Weighted Anderson clusters for a spin-(1, 1, ½, ½) Heisenberg strip with four sites and one hexagon per cell

Each cell n ∈ ℤ has spins aₙ, bₙ, cₙ and dₙ of lengths 1, 1, ½ and ½ (ħ = 1), and

H = Σₙ [aₙ·bₙ + aₙ·cₙ + dₙ·bₙ₊₁ + bₙ·aₙ₊₁ + cₙ·dₙ].

Bound the ground-state energy per cell, e, by sharing each coupling among its copies in a finite cluster, equally and then optimally.

Gaps and percentage ranges come from the printed, rounded bounds, and the ranges are rounded outwards (lower ends down, upper ends up).

If the translates of K add up to H, then e is at least K's lowest level. All bounds are verified and rounded outwards. On the consecutive sites b₁, c₁, d₁, a₂, b₂, c₂ (written b₁…c₂), equal shares give

K = a₂·b₂ + a₂·c₂ + d₁·b₂ + b₁·a₂ + c₁·d₁.

The sectors of K begin at −4.216 for total spin ½ (13 multiplets), −4.6571 for 3/2 (17), −2.961 for 5/2 (12), −0.361 for 7/2 (5) and 3.25 for 9/2 (1). So e ≥ −4.658.

On b₁…d₂, equal shares give

K = a₂·b₂ + a₂·c₂ + d₁·b₂ + b₁·a₂ + (1/2) (c₁·d₁ + c₂·d₂).

The lowest sectors of K begin at −4.506 for total spin 0 (13 multiplets), −4.6844 for 1 (30), −4.372 for 2 (29) and −2.958 for 3 (17). So e ≥ −4.685.

The lowest multiplet has ⟨c₁·d₁⟩ = −0.29 and ⟨c₂·d₂⟩ = −0.53. To first order, moving part of a positive coupling to a copy with a higher mean raises the level. Optimizing and rounding gives

K = a₂·b₂ + a₂·c₂ + d₁·b₂ + b₁·a₂ + 0.8 c₁·d₁ + 0.2 c₂·d₂.

The lowest sectors of K begin at −4.315 for total spin 0, −4.64503 for 1, −4.529 for 2 and −2.956 for 3. So e ≥ −4.646. This cluster's −4.645 in the table below uses the shares before rounding.

Matrix-product states of bond dimension χ give e ≤ −3.827 (χ = 2), −4.242 (χ = 4), −4.283 (χ = 8), −4.316 (χ = 16), −4.322 (χ = 32) and −4.323 (χ = 48). For 9 of the 19 clusters tried, picked by their results, the table has the lower bound with equal shares, that level's total spin, and the bound with optimized shares. A gap is the distance to −4.323 as a fraction of |e| ≈ 4.323.

cluster | spins | states | equal shares | total spin | gap | optimized | gap | time
b₁…c₂ | 6 | 216 | −4.658 | 3/2 | 7.7% | −4.658 | 7.7% | 0.01 s
b₁…d₂ | 7 | 432 | −4.685 | 1 | 8.4% | −4.645 | 7.4% | 0.04 s
b₁…a₃ | 8 | 1296 | −4.585 | 0 | 6.1% | −4.585 | 6.1% | 0.03 s
c₁…c₃ | 9 | 2592 | −4.637 | ½ | 7.3% | −4.562 | 5.5% | 0.1 s
d₁…d₃ | 9 | 2592 | −4.637 | ½ | 7.3% | −4.562 | 5.5% | 0.1 s
a₁…a₃ | 9 | 3888 | −4.641 | 1 | 7.4% | −4.503 | 4.2% | 0.2 s
b₁…b₃ | 9 | 3888 | −4.641 | 1 | 7.4% | −4.503 | 4.2% | 0.1 s
b₁…c₃ | 10 | 7776 | −4.523 | 3/2 | 4.6% | −4.445 | 2.8% | 0.2 s
b₁…d₃ | 11 | 15552 | −4.532 | 1 | 4.8% | −4.439 | 2.7% | 0.5 s

So −4.439 ≤ e ≤ −4.323. The lower bound comes from the row b₁…d₃, whose shares are listed below. The cluster c₁…c₃, which cuts a₁·c₁, b₁·a₂ on the left and b₃·a₄, c₃·d₃ on the right, leaves an optimized gap of 0.239, which is 1.3 times the 0.180 of a₁…a₃, which cuts d₀·b₁, b₀·a₁ on the left and a₃·b₃, a₃·c₃, d₂·b₃ on the right. On c₁…c₃ optimizing gains 0.075. With the rest kept equal, reweighting aₙ·bₙ alone recovers 4% of the unrounded gain; aₙ·cₙ alone, 26%; dₙ·bₙ₊₁ alone, 95%; cₙ·dₙ alone, 61% (separate gains need not add up).

On b₁…d₃, the rounded shares below, listed from left to right, prove e ≥ −4.439. At the optimum, some state of the lowest level gives all copies of a term one mean. The means are uncertified.

term | copies' means at equal shares | new shares | common mean at the optimum | trial state
aₙ·bₙ | −1.16, −1.41 | 0.7, 0.3 | −1.282 | −1.268
aₙ·cₙ | −0.71, −0.61 | 0.57, 0.43 | −0.712 | −0.711
dₙ·bₙ₊₁ | −0.72, −0.87 | 0.81, 0.19 | −0.719 | −0.711
bₙ·aₙ₊₁ | −1.51, −1.24 | 0.31, 0.69 | −1.303 | −1.237
cₙ·dₙ | −0.43, −0.30, −0.54 | 0.43, 0.44, 0.13 | −0.422 | −0.395

The classical energy is −3.25, so fluctuations deepen it by 33.0 to 36.6%. Linear spin-wave theory gives −4.2462, above [−4.439, −4.323].

With coupling J on cₙ·dₙ, the cluster b₁…d₂ has these rounded best shares. The upper bounds use χ ≤ 16.

J | equal-share bound | shares of cₙ·dₙ | e ≥ | e ≤
0.25 | −4.428 | 0.25, 0 | −4.401 | −4.085
0.5 | −4.502 | 0.5, 0 | −4.463 | −4.147
1.5 | −4.908 | 1, 0.5 | −4.877 | −4.538
2 | −5.165 | 1.25, 0.75 | −5.142 | −4.804